Closed-form bounds for a benzenoid C₃₄H₂₀ hydrocarbon of eight rings in the Hubbard model

The molecule is C₃₄H₂₀, with the SMILES c1ccc2c(c1)ccc1c3cc4c(ccc5c4ccc4c6ccccc6ccc45)cc3ccc21. Its 34 carbons, numbered in that order, have one π orbital each, and the 41 bonds are 1–2–3–4–5–6, 7–8–…–29, 30–31–32–33–34, 1–6, 4–34, 5–7, 9–34, 10–31, 12–17, 13–30, 16–29, 20–29 and 21–26. The Hamiltonian is H = −t Σ hᵢⱼ + U Σ nᵢ↑nᵢ↓, where hᵢⱼ = Σσ (c†ᵢσ cⱼσ + h.c.) hops along a bond. Here t = 1 and U = 12, so energies are in units of t.

We bracket E₀, the lowest energy of this finite lattice model with 34 π electrons, from the bond graph and its spectrum. Working figures are rounded, while bounds come from interval arithmetic.

Bounds are rounded outwards (lower ones down, upper ones up), and working figures to the nearest. Gaps and percentages come from the printed bounds.

The graph is bipartite, with the 17 atoms 1, 3, 5, 8, 10, 12, 14, 16, 18, 20, 22, 24, 26, 28, 30, 32 and 34 on one sublattice and 17 on the other, so by Lieb's theorem the ground state has spin 0. Its adjacency matrix A has no zero eigenvalues, and the eigenvalues are ±x, where y = x² solves y¹⁷ − 41y¹⁶ + 758y¹⁵ − … − 2401 = 0. So x = 2.5725, 2.4708, 2.2893, 2.0667, 1.8055, 1.5942, 1.5394, 1.4769, 1.3798, 1.2612, 1.2059, 1, 0.9148, 0.7930, 0.7280, 0.5483 and 0.4098. Dropping the repulsion gives E₀ ≥ −2Σx ≥ −48.113.

Langer and Mattis's bound splits H − 102 by spin, into two copies of Tσ + 3Σsᵢ(nᵢσ − ½), where Tσ is one spin's hopping and sᵢ = 2nᵢ,−σ − 1 = ±1 is conserved. With s the diagonal matrix of those signs, each is at least −½tr√(A² + 9 − 3(As + sA)). Changing sign on one sublattice reverses only the last term, so by concavity it can be dropped:
E₀ ≥ 102 − tr√(A² + 9) ≈ 102 − 2(3.9519 + 3.8865 + 3.7737 + 3.6430 + 3.5014 + 3.3973 + 3.3719 + 3.3438 + 3.3021 + 3.2543 + 3.2333 + 3.1623 + 3.1364 + 3.1030 + 3.0871 + 3.0497 + 3.0279) = −12.4512, and the certified bound is E₀ ≥ −12.452.

Counting closed walks avoids the eigenvalues. From tr A² = 82, Jensen's inequality gives E₀ ≥ 102 − 34√(41/17 + 9) ≥ −12.857. The graph has 41 bonds, 62 two-bond paths, 95 three-bond paths, 14 three-armed stars and eight 6-cycles, so tr A⁴ = 2×41 + 4×62 = 330 and tr A⁶ = 2×41 + 12×62 + 6×95 + 12×14 + 12×8 = 1660. The Gauss rule with these moments of y = x² has nodes at the roots of 1124y² − 7345y + 6805, 1.1176 and 5.4171, with weights 23.7660 and 10.2340. It can only overestimate √(y + 9), whose fourth derivative is negative, so E₀ ≥ −12.454, which recovers 99.5% of the 0.405 that Jensen lost.

For upper bounds, let the two spins fill the negative levels of −A with opposite staggered potentials ±Δ. At Δ = 5.8, with ω = √(x² + Δ²), each eigenvalue ±x contributes −x²/ω to the hopping energy and Δ/ω to the total staggered moment.

x | eigenvalues | ω | x²/ω | Δ/ω
2.5725 | 2 | 6.3449 | 1.0430 | 0.9141
2.4708 | 2 | 6.3044 | 0.9683 | 0.9200
2.2893 | 2 | 6.2355 | 0.8405 | 0.9302
2.0667 | 2 | 6.1572 | 0.6937 | 0.9420
1.8055 | 2 | 6.0745 | 0.5366 | 0.9548
1.5942 | 2 | 6.0151 | 0.4225 | 0.9642
1.5394 | 2 | 6.0008 | 0.3949 | 0.9665
1.4769 | 2 | 5.9851 | 0.3644 | 0.9691
1.3798 | 2 | 5.9619 | 0.3193 | 0.9728
1.2612 | 2 | 5.9355 | 0.2680 | 0.9772
1.2059 | 2 | 5.9240 | 0.2455 | 0.9791
1.0000 | 2 | 5.8856 | 0.1699 | 0.9855
0.9148 | 2 | 5.8717 | 0.1425 | 0.9878
0.7930 | 2 | 5.8540 | 0.1074 | 0.9908
0.7280 | 2 | 5.8455 | 0.0907 | 0.9922
0.5483 | 2 | 5.8259 | 0.0516 | 0.9956
0.4098 | 2 | 5.8145 | 0.0289 | 0.9975

The hopping energy is −13.3754, and the moment per atom is m = 0.96702. Each atom's double occupancy is (1 − mᵢ²)/4, and uneven moments only lower the total, so this spin-density wave's repulsion is at most 102(1 − m²) ≈ 6.6170, and E₀ ≤ −6.758. A self-consistent unrestricted determinant reaches −6.762.

A product of singlets puts the six-electron ground state on the hexagons {1, 2, 3, 4, 5, 6}, {9, 10, 31, 32, 33, 34}, {16, 17, 18, 19, 20, 29} and {21, 22, 23, 24, 25, 26} (at most −1.3998 each) and the two-electron one on 7–8, 11–12, 13–30, 14–15 and 27–28 (6 − √40 = −0.32456 each). The other 12 bonds average to zero, so E₀ ≤ −7.221.

With the product of singlets, −12.452 ≤ E₀ ≤ −7.221, a gap of 72% of that state's binding energy from separate atoms. Redoing the closed-form constructions at other U, with Δ retuned (to 0, the free determinant, for U ≤ 2), gives:

U | E₀ ≥ | ≤ spin-density wave | ≤ product of singlets | gap to the best of these
0.5 | −44.104 | −43.862 | −37.928 | 0.55%
1 | −40.559 | −39.612 | −34.212 | 2.4%
2 | −34.666 | −31.112 | −27.817 | 11%
4 | −26.338 | −18.775 | −18.816 | 40%
8 | −17.151 | −10.004 | −10.553 | 63%
16 | −9.690 | −5.092 | −5.472 | 77%